Raising a lower bound with T1 and T2 operators, a few at a time: the out-of-plane π electrons of propiolic acid with its C1–C2 bond stretched to 1.40 Å

Propiolic acid (C₃H₂O₂, SMILES C#CC(=O)O, with its heavy atoms numbered from the left), with its C1–C2 bond stretched from 1.20 to 1.40 Å. Bond lengths in Å: C3–O4 1.20. We keep 6 electrons in 5 atom-centred combinations of RHF/6-31G orbitals, and freeze the other 30. They are 1 = p(C1), 2 = p(C2), 3 = p(C3), 4 = p(O4), 5 = p(O5).

Let a_p and b_p remove an up and a down electron from orbital p, and E_pq = a_p†a_q + b_p†b_q. Then H = Σ h_pq E_pq + ½ Σ (pq|rs) (E_pq E_rs − δ_qr E_ps) is defined by these rounded integrals, with h_pq = h_qp and (pq|rs) = (qp|rs) = (rs|pq). Any others are set to zero. That can drop small repulsion integrals, apart from their mean field, which we add to h. With that and the rounding, this H is only a model of the active space. Energies are in millihartree.
h11 = −1272, h22 = −1666, h33 = −2019, h44 = −1948, h55 = −2195, h12 = −117, h13 = 17, h14 = −6, h15 = −2, h23 = −110, h24 = 11, h25 = 5, h34 = −156, h35 = −116, h45 = 3
(11|11) = 613, (11|22) = 323, (11|33) = 178, (11|44) = 141, (11|55) = 143, (22|22) = 628, (22|33) = 321, (22|44) = 214, (22|55) = 217, (33|33) = 674, (33|44) = 375, (33|55) = 347, (44|44) = 817, (44|55) = 225, (55|55) = 795
(12|12) = 5, (23|23) = 3, (34|34) = 5, (35|35) = 3
(11|12) = −12, (11|13) = 2, (11|14) = 2, (11|23) = −4, (22|12) = −13, (22|23) = −4, (22|24) = 5, (22|25) = 2, (22|34) = −4, (22|35) = −2, (33|12) = −6, (33|13) = 2, (33|23) = −9, (33|34) = −7, (33|35) = −7, (44|12) = −2, (44|14) = 3, (44|23) = −5, (44|24) = 4, (44|34) = −14, (44|35) = −6, (44|45) = 7, (55|12) = −2, (55|23) = −3, (55|34) = −5, (55|35) = −9, (55|45) = 8

E₀ is the lowest energy of this finite-basis H for 6 electrons with total spin 0. ⟨H⟩ is linear in the moments γ_pq = ⟨E_pq⟩ and Γ(pq|rs) = ⟨E_pq E_rs⟩ − δ_qr γ_ps, the spin-free one- and two-electron reduced density matrices (RDMs). As H is real, we can take the state to be real, with γ_pq = γ_qp and Γ(pq|rs) = Γ(rs|pq) = Γ(qp|sr). Minimizing ⟨H⟩ over all values of the moments that meet a chosen set of necessary conditions is a semidefinite program, and gives a lower bound (the variational 2-RDM method, or bootstrap).

Our operators are the excitations E_pq, the triplet excitations M_pq = √6 b_p†a_q, the singlet pairs S_pq = b_q a_p + b_p a_q, the triplet pairs T_pq = √6 a_q a_p, the hole pairs S† and T†, and c_p = √2 a_p and c†. The square roots only clear fractions. Averaging a state over all directions of its spin leaves γ and Γ unchanged, so we always do so, for trial states too. Then γ and Γ determine the averages of our operators' products, through ⟨a_p†a_q⟩ = γ_pq/2, ⟨a_p†b_r†b_s a_q⟩ = [2Γ(pq|rs) + Γ(ps|rq)]/6 and ⟨a_p†a_r†a_s a_q⟩ = [Γ(pq|rs) − Γ(ps|rq)]/6, and the same with a and b exchanged.

The N-representability conditions that we impose are:
- Sum rules, two for the number of electrons and one for the total spin: Σ γ_pp = 6, Σ_r Γ(pq|rr) = 5γ_pq and Σ_r Γ(pr|rq) = −γ_pq.
- The square O†O has ⟨O†O⟩ ≥ 0 for every real combination O of the operators in a chosen basis, so that their moment matrix ⟨A†B⟩ is positive semidefinite. It has a block for each type of operator, and the constant 1 counts as type E. Complete blocks give the P (S, T), Q (S†, T†) and G (E, M) conditions.

For a cubic operator O, the three-body terms cancel in the anticommutator {O†, O} = O†O + OO†, which we take as its square. So ⟨{O†, O}⟩ ≥ 0 is one more condition on the same moments (Erdahl). Cubic operators in the basis get blocks of their own, with entries ⟨{A†, B}⟩. The blocks Ec and Ma hold the products E_pq c_r (spin 1/2) and M_pq a_r (spin 3/2), and if complete they give the T2 condition. Sc and Ta hold S_pq c_r (spin 1/2) and T_pq a_r (spin 3/2), and give T1. Not all are independent, as S_pq c_r + S_qr c_p + S_rp c_q = 0. As in the T2′ condition, block Ec can also take linear operators L′ and L″, through ⟨(O + L′)†(O + L′) + (O + L″)(O + L″)†⟩ ≥ 0.

This H is small enough to diagonalize, so we do that first. To make a trial state, we take the main kets of the exact lowest state, and optimize and round their amplitudes. This trial state, which we don't normalize, gives an upper bound. In its kets, pq creates the singlet pair a_p†b_q† + a_q†b_p†, and pp creates a_p†b_p†.
ψ = 500|12 44 55⟩ + 440|12 34 55⟩ + 384|22 44 55⟩ + 326|22 34 55⟩ + 248|11 34 55⟩ + 234|11 44 55⟩ + 181|12 33 55⟩ + 177|12 35 44⟩ + 163|13 44 55⟩ − 154|12 33 45⟩ − 147|14 33 55⟩ + 129|22 35 44⟩ + 122|23 44 55⟩ + 119|22 33 55⟩ + 103|11 33 55⟩ − 101|22 33 45⟩ − 96|14 22 55⟩ + 95|11 35 44⟩ − 94|11 33 45⟩ − 91|24 33 55⟩ − 60|14 23 55⟩ + 54|11 24 55⟩ − 53|15 33 44⟩ + 38|13 22 45⟩ − 35|25 33 44⟩ + 33|12 33 44⟩ − 29|13 22 55⟩ − 27|15 22 44⟩ − 25|11 23 45⟩ + 23|22 33 44⟩ + 21|33 44 55⟩ + 19|11 23 55⟩ + 18|11 33 44⟩ + 16|11 25 44⟩ − 12|15 23 44⟩ + 10|15 22 34⟩ + 9|14 25 33⟩ − 6|11 25 34⟩ − 4|13 22 44⟩ − 3|11 22 45⟩ − 3|14 22 33⟩
Its energy is U ≈ −7603.841, and its correlation energy, counted from the determinant of its most occupied natural orbitals, is 63. The orbitals hold 0.90, 1.05, 0.83, 1.35 and 1.86 electrons, each rounded separately. By the gap we mean U minus the lower bound, and by a gain or loss a rise or fall of the lower bound. We also use E₀ to judge our progress and decide when to stop.

We start with every linear and quadratic operator in the basis. The bound is then −7605.375.

At each step we look for single operators or small groups that would rule out the current minimizer, and shortlist them, mainly by cheap estimates that use ψ. We try each candidate by solving again, and keep the one that raises the bound most per operator. Those that we show or work through are picked afterwards: the winner, and a sample that favours large gains and violations. Choices are made before rounding, and ties or very near ties are broken arbitrarily. Gains, losses and computed bounds follow from the rounded gaps, so a very small gain or loss shows as zero. Moments, matrix entries, weights and other diagnostics are each rounded from unrounded values, so they can disagree in the last digits, or show as zero when small. Numbers are computed in floating point unless they are called proved. Proved bounds are rounded outwards, and the windows between them come from the printed numbers, as do percentages. By the minimizer we mean the optimal moments, taken near their analytic centre if they aren't unique.

The dual solution is a certificate: it writes ⟨H⟩ as the bound plus nonnegative terms, such as weighted squares. A term's slack is its value in ψ, so the slacks add up to the gap and show where the bound, or ψ, falls short. In a tight certificate, an operator's square can therefore have a large weight only if the operator nearly annihilates ψ. A certificate's split into squares isn't unique, so squares that we quote in different places can come from different splits.

Step 1. The gap is 1.534. We try 6 candidates.
Terms with most slack, taking at most one from each block: the square of E11 + 0.32 E21 + 0.32 E33 − 1.32 + … with weight 118 has 0.22; the square of M21 + 0.94 M11 − 0.48 M12 + 0.42 M43 + … with weight 27 has 0.21.
Gains from some candidates: M12a3, M31a2, M41a3, M41a4 and M51a3 → 0.074; M31a2, M41a3, M41a4 and M51a3 → 0.035; M31a2, M41a3 and M51a3 → 0.013; S11c3, S11c4, S22c1, S22c3 and S33c1 → 0.126; S11c3, S22c1, S22c3 and S33c1 → 0.100; S11c3, S22c1 and S33c1 → 0.030.
A larger group can help where its members can't. So when progress is slow, we may also add many of a block's operators at once, and repeatedly drop those that the certificate needs least. Of the groups along the way that are small enough for one step (never over 14) and keep over 15% of the gain that the pruning starts with, we take the one that gains most per operator. Blocks that are hardly violated or lack fewer than four operators are left out. A dash means that the operators added gain too little to be worth pruning, or that pruning left no such group. In block Ec the pruning starts from only 64 of the missing operators.
block | lowest eigenvalue if complete | missing operators | gain from all | group left by pruning | its gain | per operator
Ec | −0.035 | 135 | 1.508 | – | – | –
Ma | −0.032 | 50 | 1.421 | M12a4, M21a2, M21a3, M21a4, M31a2, M32a4, M41a2, M41a4, M42a3, M42a4, M43a4, M43a5, M51a4, M53a4 | 0.590 | 0.042
Sc | −0.037 | 50 | 1.389 | S11c2, S11c3, S11c4, S14c2, S22c1, S23c1, S24c1, S25c1, S33c1, S33c2, S33c4, S33c5, S44c3, S44c5 | 0.624 | 0.045
We keep S11c2, S11c3, S11c4, S14c2, S22c1, S23c1, S24c1, S25c1, S33c1, S33c2, S33c4, S33c5, S44c3 and S44c5.

If a square averages to −v at the minimizer, forcing it up to zero should raise the bound by about kv²/2, where k is its stiffness. A new operator often gains more than that, since it allows other squares too. One extra solve gives the stiffness of every square: 1/k = gᵀ(∇²Φ)⁻¹g, where g is the gradient of that average with respect to the independent moments, and Φ = −μ Σ log det is the interior-point solver's barrier, summed over the blocks and scalar inequalities, at the central path's point with μ = gap/200.

Step 2. The gap is 0.910. We try 41 candidates, and show 10.
Terms with most slack: the square of S24c1 + 0.76 S22c1 − 0.67 S44c3 − 0.66 S11c2 + … with weight 12 has 0.15; the square of E11 − 0.61 E33 − 0.37 E53 − 0.36 + … with weight 118 has 0.13.
add | lowest eigenvector of the enlarged matrix | eigenvalue −v | eigenvector's square in ψ | k | kv²/2 | gain
M11a2, M12a3, M12a4, M12a5, M42a4 | 0.9 M11a2 − 0.4 M12a3 + 0.1 M12a4 + 0.08 M12a5 + … | −0.0049 | 0.0028 | 7100 | 0.085 | 0.090
S12c5 | 0.6 S22c1 + 0.5 S25c1 − 0.4 S11c2 + 0.2 S12c5 + … | −0.0024 | 0.0017 | 17000 | 0.049 | 0.063
S13c4, S15c4, S22c4, S44c1, S44c2 | 0.5 S11c4 + 0.4 S24c1 − 0.3 S22c4 − 0.3 S13c4 + … | −0.013 | 0.0023 | 2400 | 0.20 | 0.363
S13c4, S44c1 | 0.7 S24c1 − 0.4 S14c2 + 0.2 S22c1 + 0.2 S11c3 + … | −0.0065 | 0.0033 | 5500 | 0.12 | 0.140
S15c2 | 0.6 S22c1 − 0.4 S11c2 + 0.3 S25c1 − 0.3 S15c2 + … | −0.0030 | 0.0022 | 9700 | 0.044 | 0.063
S22c3 | 0.5 S24c1 + 0.5 S11c3 − 0.5 S22c3 − 0.2 S33c1 + … | −0.0039 | 0.0046 | 4900 | 0.037 | 0.047
S22c4 | 0.5 S11c4 − 0.5 S11c2 − 0.4 S22c4 + 0.3 S22c1 + … | −0.0057 | 0.0059 | 2300 | 0.037 | 0.057
S22c4, S24c3, S44c2 | 0.6 S11c4 − 0.5 S22c4 + 0.3 S22c1 − 0.3 S11c2 + … | −0.010 | 0.0032 | 2900 | 0.15 | 0.209
S23c4 | 0.9 S22c1 + 0.4 S11c3 + 0.3 S33c4 − 0.06 S23c4 + … | −0.00033 | 0.0018 | 67000 | 0.004 | 0.008
S44c2 | 0.7 S44c3 + 0.4 S33c4 + 0.4 S22c1 − 0.2 S44c2 + … | −0.0028 | 0.0034 | 8500 | 0.033 | 0.054
We keep S13c4, S15c4, S22c4, S44c1 and S44c2. The new certificate has S44c2 in the square of S44c3 + 0.66 S33c4 + 0.34 S22c1 − 0.23 S44c2 + …, with weight 21.

Step 3. The gap is 0.547. We try 35 candidates, and show 10.
Terms with most slack: the square of S44c3 − 0.82 S24c1 + 0.69 S33c4 + 0.45 S14c2 + … with weight 18 has 0.08; the square of E11 − 0.61 E33 − 0.48 E54 − 0.45 E53 + … with weight 75 has 0.07.
add | eigenvector | −v | in ψ | k | kv²/2 | gain
S11c5 | 0.4 S11c5 + 0.4 S25c1 + 0.4 S22c1 − 0.4 S11c4 + … | −0.0037 | 0.0015 | 8600 | 0.059 | 0.045
S13c2 | 0.5 S13c2 + 0.4 S44c3 − 0.4 S13c4 + 0.3 S22c4 + … | −0.0021 | 0.0016 | 7800 | 0.017 | 0.027
S15c3 | 0.6 S22c1 − 0.3 S11c4 + 0.3 S24c1 − 0.04 S15c3 + … | −0.00028 | 0.0012 | 61000 | 0.002 | 0.006
S22c3, S34c2 | 0.5 S22c3 + 0.4 S22c1 − 0.3 S11c3 − 0.3 S24c1 + … | −0.0040 | 0.0017 | 7000 | 0.056 | 0.093
S24c3 | 0.5 S44c3 + 0.4 S22c4 − 0.4 S11c4 + 0.2 S24c3 + … | −0.0024 | 0.0015 | 16000 | 0.046 | 0.044
S24c5 | 0.5 S44c3 − 0.4 S11c4 + 0.4 S22c4 + 0.06 S24c5 + … | −0.0014 | 0.0018 | 23000 | 0.023 | 0.023
S25c4 | 0.7 S44c3 + 0.6 S33c4 − 0.2 S11c4 − 0.1 S25c4 + … | −0.0016 | 0.0016 | 20000 | 0.026 | 0.043
S34c2 | 0.6 S22c1 − 0.5 S22c4 + 0.4 S11c4 + 0.1 S34c2 + … | −0.0014 | 0.0020 | 16000 | 0.016 | 0.021
S55c1 | 0.5 S24c1 − 0.4 S11c4 + 0.4 S22c4 + 0.009 S55c1 + … | −0.00022 | 0.0020 | 20000 | <0.001 | 0.002
S55c4 | 0.7 S44c3 − 0.4 S11c4 + 0.4 S22c4 + 0.04 S55c4 + … | −0.0018 | 0.0021 | 21000 | 0.034 | 0.041
We keep S22c3 and S34c2.

Step 4. The gap is 0.454. We try 33 candidates, and show 6.
Slack in each block or other part of the certificate, leaving out any that rounds to zero: E 0.172, M 0.084, S 0.015, S† 0.042, T† 0.021, Sc 0.120.
add | eigenvector | −v | in ψ | k | kv²/2 | gain
S11c5 | 0.5 S25c1 + 0.4 S11c5 + 0.4 S22c1 − 0.3 S11c4 + … | −0.0027 | 0.0016 | 6100 | 0.022 | 0.022
S13c2, S34c1 | 0.6 S13c2 − 0.5 S23c1 − 0.3 S11c2 + 0.3 S14c2 + … | −0.0026 | 0.00086 | 5700 | 0.019 | 0.029
S23c4 | 0.7 S44c3 + 0.5 S33c4 − 0.2 S23c4 − 0.2 S11c4 + … | −0.0015 | 0.00071 | 22000 | 0.025 | 0.035
S24c3 | 0.7 S44c3 + 0.5 S33c4 + 0.2 S24c3 − 0.2 S11c4 + … | −0.0015 | 0.00072 | 22000 | 0.025 | 0.035
S25c4 | 0.7 S44c3 + 0.5 S33c4 − 0.3 S24c1 − 0.1 S25c4 + … | −0.0017 | 0.0013 | 14000 | 0.020 | 0.035
S34c5 | 0.4 S24c1 − 0.4 S14c2 + 0.4 S22c3 + 0.3 S34c5 + … | −0.0012 | 0.0010 | 27000 | 0.019 | 0.025
We keep S23c4, which takes three electrons from p(C2), p(C3) and p(O4).

Step 5. The gap is 0.419. We try 31 candidates, and show 6.
add | eigenvector | −v | in ψ | k | kv²/2 | gain
S11c5 | 0.4 S25c1 + 0.4 S11c5 − 0.4 S11c4 + 0.4 S22c1 + … | −0.0028 | 0.0014 | 7000 | 0.027 | 0.026
S12c3 | 0.7 S23c1 − 0.4 S11c4 + 0.4 S13c4 + 0.3 S12c3 + … | −0.00074 | 0.00080 | 21000 | 0.006 | 0.007
S34c5 | 0.5 S44c3 − 0.4 S22c3 − 0.4 S24c1 − 0.3 S34c5 + … | −0.0015 | 0.0014 | 19000 | 0.021 | 0.029
S35c1 | 0.5 S24c1 + 0.5 S11c2 + 0.5 S22c1 + 0.07 S35c1 + … | −0.00059 | 0.00081 | 41000 | 0.007 | 0.013
S45c2 | 0.4 S44c3 − 0.4 S34c2 − 0.4 S22c3 + 0.1 S45c2 + … | −0.0022 | 0.0016 | 12000 | 0.029 | 0.038
S55c4 | 0.5 S22c1 + 0.4 S11c2 + 0.4 S24c1 − 0.04 S55c4 + … | −0.00038 | 0.00082 | 48000 | 0.003 | 0.008
We keep S45c2, which takes three electrons from p(C2), p(O4) and p(O5).

Step 6. The gap is 0.381. We try 30 candidates, and show 10.
add | eigenvector | −v | in ψ | k | kv²/2 | gain
S11c5 | 0.4 S11c5 + 0.4 S25c1 − 0.4 S11c4 + 0.3 S22c1 + … | −0.0016 | 0.0015 | 7200 | 0.009 | 0.011
S12c5, S13c2, S22c5 | 0.5 S13c2 + 0.3 S11c3 − 0.3 S13c4 − 0.3 S22c3 + … | −0.0027 | 0.00093 | 7500 | 0.027 | 0.052
S13c2 | 0.5 S13c4 − 0.5 S13c2 + 0.4 S23c1 + 0.2 S11c2 + … | −0.0013 | 0.00088 | 8500 | 0.007 | 0.012
S13c2, S14c3, S22c5 | 0.6 S13c2 + 0.4 S11c3 − 0.3 S23c1 − 0.3 S22c3 + … | −0.0029 | 0.0010 | 6900 | 0.029 | 0.042
S13c2, S22c5, S55c3 | 0.5 S13c2 + 0.4 S25c1 + 0.3 S11c3 + 0.3 S22c5 + … | −0.0030 | 0.0010 | 6700 | 0.030 | 0.045
S14c5 | 0.5 S24c1 − 0.4 S22c1 − 0.3 S34c2 + 0.05 S14c5 + … | −0.00017 | 0.00090 | 44000 | 0.001 | 0.002
S22c5 | 0.5 S11c3 − 0.4 S22c3 − 0.4 S11c2 + 0.2 S22c5 + … | −0.00087 | 0.00084 | 20000 | 0.008 | 0.013
S23c5 | 0.5 S44c3 + 0.4 S33c4 − 0.4 S23c4 − 0.08 S23c5 + … | −0.00055 | 0.00039 | 84000 | 0.013 | 0.018
S55c1 | 0.5 S22c3 − 0.4 S11c3 + 0.4 S34c2 − 0.013 S55c1 + … | −0.00027 | 0.0014 | 64000 | 0.002 | 0.003
S55c4 | 0.4 S33c4 − 0.4 S23c4 − 0.4 S34c2 − 0.04 S55c4 + … | −0.00032 | 0.00063 | 47000 | 0.002 | 0.005
We keep S23c5, which takes three electrons from p(C2), p(C3) and p(O5).

Step 7. The gap is 0.363. We try 29 candidates, and show 9.
add | eigenvector | −v | in ψ | k | kv²/2 | gain
S11c5 | 0.4 S11c5 + 0.4 S25c1 − 0.3 S11c4 + 0.3 S22c1 + … | −0.0015 | 0.0013 | 8400 | 0.009 | 0.014
S13c2 | 0.5 S13c4 − 0.5 S13c2 + 0.4 S23c1 − 0.2 S11c3 + … | −0.0013 | 0.00093 | 9500 | 0.008 | 0.009
S22c5 | 0.4 S11c3 − 0.4 S11c2 + 0.4 S25c1 + 0.3 S22c5 + … | −0.0014 | 0.0011 | 11000 | 0.011 | 0.012
S24c5 | 0.5 S11c2 − 0.5 S23c4 + 0.4 S24c1 − 0.1 S24c5 + … | −0.00014 | 0.00054 | 100000 | 0.001 | 0.003
S25c4 | 0.5 S11c2 − 0.4 S23c4 + 0.4 S24c1 + 0.1 S25c4 + … | −0.00014 | 0.00054 | 100000 | 0.001 | 0.003
S34c5 | 0.6 S44c3 − 0.4 S34c5 − 0.3 S34c2 − 0.3 S23c4 + … | −0.0012 | 0.00060 | 27000 | 0.019 | 0.022
S45c3 | 0.5 S33c4 + 0.5 S44c3 + 0.3 S11c2 + 0.2 S45c3 + … | −0.00025 | 0.0010 | 36000 | 0.001 | 0.005
S55c2 | 0.5 S22c3 − 0.4 S11c3 − 0.3 S14c2 − 0.018 S55c2 + … | −0.00031 | 0.0012 | 41000 | 0.002 | 0.003
S55c4 | 0.6 S44c3 − 0.4 S24c1 − 0.4 S11c3 + 0.05 S55c4 + … | −0.00017 | 0.00081 | 36000 | 0.001 | 0.001
We keep S34c5, which takes three electrons from p(C3), p(O4) and p(O5). To see why S44c3 and S34c5 go together, note that S44c3|12 35 44⟩ = S34c5|12 34 55⟩. These kets have amplitudes 177 and 440 in ψ, so they cancel in S44c3 − 0.4 S34c5. Its square averages to 0.18 in ψ, against 0.46 for S44c3 alone. The new certificate has S34c5 in the square of S44c3 + 0.66 S11c2 − 0.5 S23c4 − 0.37 S34c5 + …, with weight 25.

Step 8. The gap is 0.341. We try 28 candidates, and show 8.
add | eigenvector | −v | in ψ | k | kv²/2 | gain
S11c5 | 0.5 S22c1 + 0.4 S11c5 + 0.4 S25c1 − 0.4 S11c4 + … | −0.0019 | 0.0013 | 9100 | 0.016 | 0.022
S12c5 | 0.7 S22c1 + 0.4 S25c1 − 0.2 S24c1 + 0.2 S12c5 + … | −0.00083 | 0.00068 | 23000 | 0.008 | 0.009
S13c2, S15c2, S22c5 | 0.4 S22c5 + 0.3 S13c2 − 0.3 S11c2 − 0.3 S22c1 + … | −0.0026 | 0.00061 | 7500 | 0.025 | 0.049
S22c5 | 0.4 S11c3 + 0.3 S25c1 − 0.3 S11c4 + 0.3 S22c5 + … | −0.0013 | 0.0011 | 14000 | 0.012 | 0.014
S24c5 | 0.6 S44c3 − 0.5 S34c5 − 0.3 S22c1 + 0.2 S24c5 + … | −0.00078 | 0.00064 | 33000 | 0.010 | 0.015
S35c2 | 0.5 S22c1 + 0.4 S44c3 + 0.3 S33c4 + 0.08 S35c2 + … | −0.00028 | 0.00089 | 44000 | 0.002 | 0.006
S45c3 | 0.5 S33c4 + 0.4 S22c1 − 0.4 S22c4 + 0.2 S45c3 + … | −0.00023 | 0.0012 | 40000 | 0.001 | 0.005
S55c1 | 0.4 S22c3 − 0.4 S44c2 − 0.3 S14c2 − 0.013 S55c1 + … | −0.00020 | 0.0015 | 82000 | 0.002 | 0.003
We keep S11c5, which takes three electrons from p(C1) and p(O5). Note that S25c1|12 34 55⟩ = −0.5 S11c5|11 34 55⟩. These kets have amplitudes 440 and 248 in ψ, so they cancel in S25c1 + 0.89 S11c5. Its square averages to 0.27 in ψ, against 0.70 for S25c1 alone. The new certificate has S11c5 in the square of S11c4 − 0.89 S22c1 − 0.84 S22c4 − 0.72 S25c1 − 0.71 S11c5 + …, with weight 5.1, and its cross terms with S11c5 supply −10 of the coefficient −24 of Γ(11|12) in ⟨H⟩.

Step 9. The gap is 0.319. We try 25 candidates, and show 8.
Slack by part: E 0.098, M 0.069, S 0.011, S† 0.031, T† 0.008, Sc 0.102.
add | eigenvector | −v | in ψ | k | kv²/2 | gain
S13c2 | 0.5 S11c2 − 0.5 S13c2 + 0.4 S23c1 + 0.4 S13c4 + … | −0.00093 | 0.00068 | 13000 | 0.006 | 0.007
S13c2, S14c3, S55c3 | 0.5 S13c2 − 0.3 S33c5 + 0.3 S11c5 − 0.3 S23c1 + … | −0.0019 | 0.00078 | 10000 | 0.018 | 0.041
S13c2, S22c5, S55c3 | 0.5 S13c2 + 0.4 S22c4 + 0.4 S25c1 − 0.3 S13c4 + … | −0.0015 | 0.00069 | 13000 | 0.015 | 0.046
S13c5 | 0.5 S11c2 + 0.4 S34c2 − 0.4 S22c4 − 0.09 S13c5 + … | −0.00023 | 0.00076 | 91000 | 0.002 | 0.005
S25c4 | 0.5 S44c3 − 0.4 S34c5 − 0.4 S22c1 − 0.2 S25c4 + … | −0.00065 | 0.00058 | 34000 | 0.007 | 0.013
S45c3 | 0.6 S33c4 + 0.5 S22c1 + 0.5 S44c3 + 0.2 S45c3 + … | −0.00016 | 0.00043 | 140000 | 0.002 | 0.004
S55c1 | 0.4 S22c1 − 0.4 S11c4 + 0.3 S22c3 − 0.016 S55c1 + … | −0.00025 | 0.00095 | 54000 | 0.002 | 0.004
S55c3 | 0.4 S11c4 − 0.4 S25c1 − 0.3 S11c5 + 0.08 S55c3 + … | −0.00078 | 0.00056 | 37000 | 0.011 | 0.016
We keep S55c3, which takes three electrons from p(C3) and p(O5).

Step 10. The gap is 0.303. We try 26 candidates, and show 7.
Terms with most slack: the square of E33 + 0.64 E43 + 0.43 E53 − 0.54 + … with weight 94 has 0.041; the square of S24c1 − 0.88 S44c3 + 0.63 S11c4 − 0.59 S14c2 + … with weight 15 has 0.034.
add | eigenvector | −v | in ψ | k | kv²/2 | gain
S13c2 | 0.5 S13c2 − 0.4 S11c2 + 0.3 S22c4 − 0.3 S23c1 + … | −0.0012 | 0.00086 | 13000 | 0.009 | 0.012
S13c2, S14c3, S22c5 | 0.6 S13c2 + 0.4 S25c1 − 0.3 S23c1 − 0.2 S11c2 + … | −0.0020 | 0.00067 | 10000 | 0.020 | 0.039
S13c2, S14c3, S22c5, S45c3 | 0.6 S13c2 + 0.4 S25c1 + 0.3 S22c5 + 0.3 S22c4 + … | −0.0023 | 0.00065 | 10000 | 0.026 | 0.055
S14c5 | 0.5 S24c1 − 0.4 S22c1 − 0.3 S14c2 + 0.08 S14c5 + … | −0.00038 | 0.00069 | 34000 | 0.002 | 0.004
S15c2 | 0.8 S22c1 + 0.4 S11c2 − 0.3 S15c2 + 0.2 S22c3 + … | −0.00089 | 0.00068 | 17000 | 0.007 | 0.010
S24c5 | 0.5 S34c5 − 0.4 S44c3 + 0.3 S22c1 − 0.2 S24c5 + … | −0.00075 | 0.00067 | 30000 | 0.008 | 0.012
S25c3 | 0.4 S22c1 + 0.4 S24c1 − 0.4 S33c5 − 0.2 S25c3 + … | −0.00072 | 0.00071 | 24000 | 0.006 | 0.009
We keep S13c2, S14c3, S22c5 and S45c3. The new certificate has S22c5 in the square of S33c4 − 0.88 S13c2 − 0.81 S22c4 − 0.64 S22c5 − 0.42 S25c1 + …, with weight 7.1, and its cross terms with S22c5 supply −7.6 of the coefficient −26 of Γ(12|22) in ⟨H⟩.

Step 11. The gap is 0.248. We try 15 candidates.
As a check, we then solve for each operator not yet in block Sc, with these gains: S12c3 → 0.000; S12c4 → 0.000; S12c5 → 0.011; S13c5 → 0.003; S14c5 → 0.009; S15c2 → 0.011; S15c3 → 0.012; S24c3 → 0.000; S24c5 → 0.008; S25c3 → 0.017; S25c4 → 0.008; S34c1 → 0.000; S35c1 → 0.012; S35c2 → 0.017; S35c4 → 0.000; S45c1 → 0.009; S55c1 → 0.007; S55c2 → 0.030; S55c4 → 0.019.
The best of these is also the best of our candidates. We keep S55c2, which takes three electrons from p(C2) and p(O5).

Step 12. The gap is 0.218. We try 13 candidates, and show 8.
Terms with most slack: the square of S33c5 + 0.97 S11c2 − 0.97 S22c4 − 0.95 S13c2 + … with weight 9.0 has 0.028; the square of E33 + 0.59 E53 + 0.55 E43 − 1.22 + … with weight 99 has 0.026; the square of M33 − 0.97 M34 + 0.73 M21 − 0.49 M32 + … with weight 13 has 0.023.
add | eigenvector | −v | in ψ | k | kv²/2 | gain
S12c5 | 0.6 S22c1 + 0.4 S25c1 + 0.3 S12c5 + 0.3 S22c3 + … | −0.00078 | 0.00020 | 27000 | 0.008 | 0.012
S14c5 | 0.6 S24c1 − 0.5 S14c2 + 0.3 S33c4 + 0.1 S14c5 + … | −0.00036 | 0.00043 | 66000 | 0.004 | 0.008
S15c2 | 0.7 S22c1 − 0.4 S15c2 + 0.3 S22c3 − 0.2 S44c2 + … | −0.0010 | 0.00030 | 17000 | 0.009 | 0.012
S15c3 | 0.4 S33c4 − 0.4 S13c2 − 0.3 S24c1 + 0.1 S15c3 + … | −0.00047 | 0.00056 | 58000 | 0.006 | 0.011
S24c5 | 0.4 S44c3 + 0.4 S23c4 − 0.4 S34c5 + 0.2 S24c5 + … | −0.00046 | 0.00043 | 64000 | 0.007 | 0.011
S25c3 | 0.4 S33c4 + 0.4 S33c5 − 0.3 S24c1 + 0.2 S25c3 + … | −0.00047 | 0.00025 | 48000 | 0.005 | 0.007
S45c1 | 0.6 S24c1 − 0.5 S14c2 + 0.3 S33c4 − 0.1 S45c1 + … | −0.00036 | 0.00042 | 67000 | 0.004 | 0.008
S55c4 | 0.6 S44c3 + 0.4 S45c3 + 0.3 S23c4 + 0.1 S55c4 + … | −0.00064 | 0.00058 | 43000 | 0.009 | 0.014
We keep S55c4, which takes three electrons from p(O4) and p(O5).

Step 13. The gap is 0.204. We try 12 candidates, and show 7.
add | eigenvector | −v | in ψ | k | kv²/2 | gain
S12c5 | 0.5 S22c1 + 0.4 S25c1 + 0.4 S12c5 + 0.3 S22c3 + … | −0.0010 | 0.00027 | 25000 | 0.013 | 0.012
S14c5 | 0.4 S24c1 − 0.4 S14c2 + 0.4 S33c4 + 0.1 S14c5 + … | −0.00055 | 0.00056 | 44000 | 0.007 | 0.011
S15c2 | 0.6 S22c1 − 0.4 S15c2 + 0.4 S22c3 − 0.2 S11c3 + … | −0.0012 | 0.00037 | 16000 | 0.012 | 0.012
S25c4 | 0.4 S23c4 − 0.4 S34c5 − 0.3 S33c4 − 0.2 S25c4 + … | −0.00033 | 0.00031 | 68000 | 0.004 | 0.007
S35c1 | 0.4 S13c2 − 0.3 S44c3 + 0.3 S11c4 + 0.1 S35c1 + … | −0.00044 | 0.00055 | 60000 | 0.006 | 0.009
S35c2 | 0.5 S24c1 − 0.4 S33c5 − 0.4 S33c4 + 0.2 S35c2 + … | −0.00032 | 0.00029 | 62000 | 0.003 | 0.005
S45c1 | 0.4 S24c1 − 0.4 S14c2 + 0.4 S33c4 − 0.1 S45c1 + … | −0.00054 | 0.00054 | 46000 | 0.007 | 0.011
We keep S12c5, which takes three electrons from p(C1), p(C2) and p(O5). Note that S25c1|12 34 55⟩ = −0.5 S12c5|12 34 55⟩. So this ket of ψ is annihilated by S25c1 + 0.5 S12c5. Its square averages to 0.031 in ψ, against 0.70 for S25c1 alone. The new certificate has S12c5 in the square of S22c1 + 0.76 S25c1 + 0.54 S12c5 − 0.26 S22c5 + …, with weight 9.1, and its cross terms with S12c5 supply −10 of the coefficient −26 of Γ(12|22) in ⟨H⟩.

Step 14. The gap is 0.192. We try 14 candidates, and show 6.
add | eigenvector | −v | in ψ | k | kv²/2 | gain
S14c5 | 0.5 S24c1 − 0.4 S14c2 − 0.3 S23c4 + 0.1 S14c5 + … | −0.00045 | 0.00062 | 38000 | 0.004 | 0.005
S14c5, S24c5 | 0.5 S23c4 + 0.3 S14c2 − 0.3 S24c1 − 0.3 S33c4 + … | −0.00076 | 0.00036 | 40000 | 0.012 | 0.017
S14c5, S24c5, S25c3 | 0.4 S24c1 − 0.3 S14c2 − 0.3 S23c4 − 0.3 S33c5 + … | −0.0010 | 0.00040 | 36000 | 0.018 | 0.029
S25c4 | 0.4 S23c4 − 0.4 S34c5 − 0.3 S25c1 − 0.2 S25c4 + … | −0.00036 | 0.00028 | 71000 | 0.005 | 0.008
S35c1 | 0.4 S11c4 + 0.4 S24c1 + 0.4 S13c2 + 0.1 S35c1 + … | −0.00044 | 0.00054 | 57000 | 0.006 | 0.008
S35c2 | 0.5 S33c5 + 0.4 S33c4 − 0.3 S24c1 − 0.2 S35c2 + … | −0.00040 | 0.00027 | 71000 | 0.006 | 0.007
We keep S14c5, S24c5 and S25c3. Note that S24c5|22 44 55⟩ = S14c5|12 44 55⟩. These kets have amplitudes 384 and 500 in ψ, so they cancel in S24c5 − 0.77 S14c5. Its square averages to 0.41 in ψ, against 1.2 for S24c5 alone.

In tables, O combines the new operators, and perhaps some already in the basis, so that its square has a negative average at the minimizer.

Steps 15 to 17, showing only what we keep:
step | gap | add | O | ⟨{O†, O}⟩ | in ψ | gain
15 | 0.163 | S13c5 | (no short one found with round coefficients and a sizeable violation) | – | – | 0.008
16 | 0.155 | S55c1 | (no short one found with round coefficients and a sizeable violation) | – | – | 0.006
17 | 0.149 | S15c3 | (no short one found with round coefficients and a sizeable violation) | – | – | 0.004

With 40 operators added, the bound is −7603.986 and the gap is 0.145. We stop here, because we find no single operator or small group that rules out the minimizer. Adding many operators at once and pruning them gives no useful small group either.

To judge what completing one block would gain, we can add up kv²/2 over the negative eigenvectors that it would have at the last minimizer:
block | lowest eigenvalue | Σ kv²/2 | gain
Ec | −0.0015 | 0.25 | 0.119
Ma | −0.0010 | 0.065 | 0.074
Sc | 0 | 0 | 0.000
Ta | 0 | 0 | 0.000
Completing every cubic block would leave a gap of 0.026.

To see which of the first 16 choices still matter, we take each out of the final basis in turn:
operators | gain when added | loss if removed now
S11c2, S11c3, S11c4, S14c2, S22c1, S23c1, S24c1, S25c1, S33c1, S33c2, S33c4, S33c5, S44c3, S44c5 | 0.624 | 1.155
S13c4, S15c4, S22c4, S44c1, S44c2 | 0.363 | 0.093
S22c3, S34c2 | 0.093 | 0.029
S23c4 | 0.035 | 0.017
S45c2 | 0.038 | 0.006
S23c5 | 0.018 | 0.020
S34c5 | 0.022 | 0.005
S11c5 | 0.022 | 0.026
S55c3 | 0.016 | 0.041
S13c2, S14c3, S22c5, S45c3 | 0.055 | 0.074
S55c2 | 0.030 | 0.020
S55c4 | 0.014 | 0.009
S12c5 | 0.012 | 0.010
S14c5, S24c5, S25c3 | 0.029 | 0.020
S13c5 | 0.008 | 0.005
S55c1 | 0.006 | 0.006

The sum-of-squares certificate for the conditions that we chose, rounded to rational numbers and verified in exact arithmetic, proves E₀ ≥ −7603.987. These are some of its main squares:
weight | operator | slack
45 | S44c3 + 0.55 S11c2 + 0.47 S33c4 + 0.35 S45c3 + … | 0.020
23 | S22c1 − 0.62 S11c2 + 0.44 S25c1 + 0.44 S24c1 + … | 0.004
19 | S33c5 − 0.46 S23c5 − 0.45 S11c5 + 0.41 S33c4 + … | 0.015
18 | S13c2 − 0.55 S23c1 − 0.52 S23c4 + 0.48 S24c1 + … | 0.009
12 | S22c4 − 0.93 S11c4 + 0.44 S11c2 + 0.32 S22c5 + … | 0.009
7.4 | S11c3 − 0.91 S22c3 − 0.76 S33c4 − 0.65 S25c1 + … | 0.005
Note that (S22c3)†|11 44 55⟩ = (S11c3)†|22 44 55⟩. These kets have amplitudes 234 and 384 in ψ, so they cancel in the adjoint of S22c3 − 0.61 S11c3. Its square averages to 0.26 in ψ, against 1.0 for S22c3 alone.

With the trial state, we have proved −7603.987 ≤ E₀ ≤ −7603.840, a window of 0.147, or 0.23% of ψ's correlation energy. Our earlier diagonalization gave E₀ ≈ −7603.867, so the lower bound is off by 0.120 and the upper by 0.027.